The best order of 8 unequal ions on a ring

8 classical particles move on a circle of radius 1: 3 of kind A (charge q = 2), 2 of kind B (charge q = 3), 1 of kind C (charge q = 6) and 2 of kind D (charge q = 9). A pair at chord distance r adds qq′/r. Find the order in the ground state, and enclose its energy E₀.

Bounds, including the cost of other orders, are rounded outwards (lower ones down, upper ones up), and the closest rival's energy down and its slack up. Percentages come from the printed bounds.

Clusters first. Each pair is best off diametrically opposite, which gives AA 3 × 2, AB 6 × 3, AC 3 × 6, AD 6 × 9, BB 1 × 4.5, BC 2 × 9, BD 4 × 13.5, CD 2 × 27, DD 1 × 40.5. So E₀ ≥ 267. The sum of a triple's three such pair energies has the minimum (certified as below) AAA 6.928 (×1), AAB 9.206 (×6), AAC 15.816 (×3), AAD 22.265 (×6), ABB 12.079 (×3), ABC 20.409 (×6), ABD 28.524 (×12), ACD 46.755 (×6), ADD 64.564 (×3), BBC 25.733 (×1), BBD 35.587 (×2), BCD 56.052 (×4), BDD 75.937 (×2), CDD 108.713 (×1). Each pair lies in 6 triples, and dividing the total by 6 gives E₀ ≥ 300.01. The 70 clusters of 4, divided by 15, give 326.26. The 56 clusters of 5, divided by 20, give 348.85.

In a fixed cyclic order a pair's angle θ stays between 0 and 2π, and with r = 2 sin(θ/2) its energy has a second derivative of at least (1/8)qq′. Under shifts δ with Σqδ = 0, the pairs' Taylor terms ½ × (1/8)qq′(δ − δ′)² add up to (9/4)Σqδ², as Σq = 36. So trial angles with net torques G (per radian) bound their whole order by E ≥ E_trial − Σ (1/9)G²/q. Take ABCADABD at 0, 32.43, 78.86, 121.7, 172.27, 222.2, 255.21, 310.47 degrees. For each later particle, a row gives the distance, the pair energy and the torque on that particle, each calculated from the angles.
A₁ | 0.5585, 10.7433503, 18.47138 | 1.2703, 9.4468101, 5.74423 | 1.7467, 2.2900392, 0.63862 | 1.9955, 9.0205159, 0.30471 | 1.8659, 2.1437295, −0.4136 | 1.5845, 3.7867485, −1.45836 | 0.8378, 21.4849708, −23.28622
B₂ | 0.7884, 22.8320624, 26.61635 | 1.4052, 4.2699285, 2.16234 | 1.8784, 14.3737186, 2.62717 | 1.9927, 3.0109369, −0.12867 | 1.8622, 4.8328921, −0.94651 | 1.3116, 20.5856842, −11.84891
C₃ | 0.7304, 16.4292745, 20.93976 | 1.4557, 37.096442, 17.4759 | 1.8985, 6.3207067, 1.04702 | 1.999, 9.0045675, 0.14346 | 1.8006, 29.9906434, −7.25064
A₄ | 0.8542, 21.0713044, 22.30346 | 1.5377, 2.6013153, 1.08175 | 1.8377, 3.2650373, 0.70122 | 1.9941, 9.0264221, −0.34608
D₅ | 0.8441, 21.3237524, 22.90098 | 1.3245, 20.3857342, 11.5331 | 1.8684, 43.3523935, 8.27733
A₆ | 0.5682, 10.5596986, 17.81876 | 1.3927, 12.9245101, 6.66038
B₇ | 0.9275, 29.1098853, 27.80557
particle | G | slack
A₁ | −0.00076 | 3.2×10⁻⁸
B₂ | −0.01039 | 4.0×10⁻⁶
C₃ | 0.00508 | 4.8×10⁻⁷
A₄ | 0.00037 | 7.6×10⁻⁹
D₅ | −0.00017 | 3.6×10⁻¹⁰
A₆ | 0.00834 | 3.9×10⁻⁶
B₇ | −0.0139 | 7.2×10⁻⁶
D₈ | 0.01143 | 1.6×10⁻⁶
The rows' pair energies sum to 58.9161643 + 69.9052227 + 98.8416341 + 35.9640791 + 85.0618801 + 23.4842087 + 29.1098853. The minimum for ABCADABD is therefore in [401.283057, 401.283075].

trial for ABCADABD | lower | upper | gap/E₀
equal spacing | 339 | 407 | 17%
equilibrium rounded to 5° | 396.0 | 401.7 | 1.4%
equilibrium rounded to 1° | 401.12 | 401.30 | 0.045%
equilibrium rounded to 0.1° | 401.2816 | 401.2832 | 0.00040%
Measured from the final upper bound, the cluster bounds leave 33%, 25%, 19% and 13%.

The closest rival, ABCADBAD, taken at 0, 32.42, 78.85, 121.7, 172.32, 227.68, 260.67, 310.52, has the torques 0.0035, −0.0088, −0.0097, 0.0049, 0.0077, −0.0148, 0.0116, 0.0056, so it can't go below its energy less its slack, 401.28544 − 0.00003 = 401.28541. Certifying all 108 orders (up to rotation and reflection) at their equilibria, in interval arithmetic, took 0.2 s. The table has the lowest 14 and the highest two.
rank | order | spacings, each to the nearest degree | E, at least
1 | ABCADABD | 32, 46, 43, 51, 50, 33, 55, 50 | 401.283073
2 | ABCADBAD | 32, 46, 43, 51, 55, 33, 50, 49 | 401.28543
3 | AADACBBD | 29, 50, 51, 43, 46, 37, 55, 50 | 401.3091
4 | ABBDACAD | 32, 36, 55, 51, 43, 43, 51, 49 | 401.3164
5 | AADABCBD | 29, 50, 49, 32, 46, 48, 56, 50 | 401.3593
6 | ABDBACAD | 33, 55, 55, 32, 41, 43, 51, 50 | 401.3675
7 | ABADACBD | 32, 32, 49, 51, 43, 48, 56, 49 | 401.3675
8 | ABDABDAC | 32, 55, 50, 33, 55, 51, 43, 41 | 401.3687
9 | AACADBBD | 28, 41, 43, 51, 55, 37, 55, 49 | 401.393
10 | AADBACBD | 29, 50, 55, 32, 41, 47, 56, 50 | 401.442
11 | AACBDABD | 28, 41, 47, 56, 50, 33, 55, 49 | 401.443
12 | ABCBADAD | 32, 46, 46, 32, 50, 52, 52, 50 | 401.446
13 | AACBDBAD | 28, 41, 47, 56, 55, 33, 50, 49 | 401.446
14 | ABDACADB | 32, 55, 51, 43, 43, 51, 55, 32 | 401.489
107 | AAABBDDC | 26, 26, 30, 35, 55, 79, 68, 40 | 404.26
108 | AAABCDDB | 26, 26, 30, 46, 68, 79, 54, 31 | 404.41
The first equilibrium's energy is at most 401.283074. So 401.283073 ≤ E₀ ≤ 401.283074, and the ground state is ABCADABD. Any inequivalent order costs at least 0.0023 more, about 0.00057% of E₀.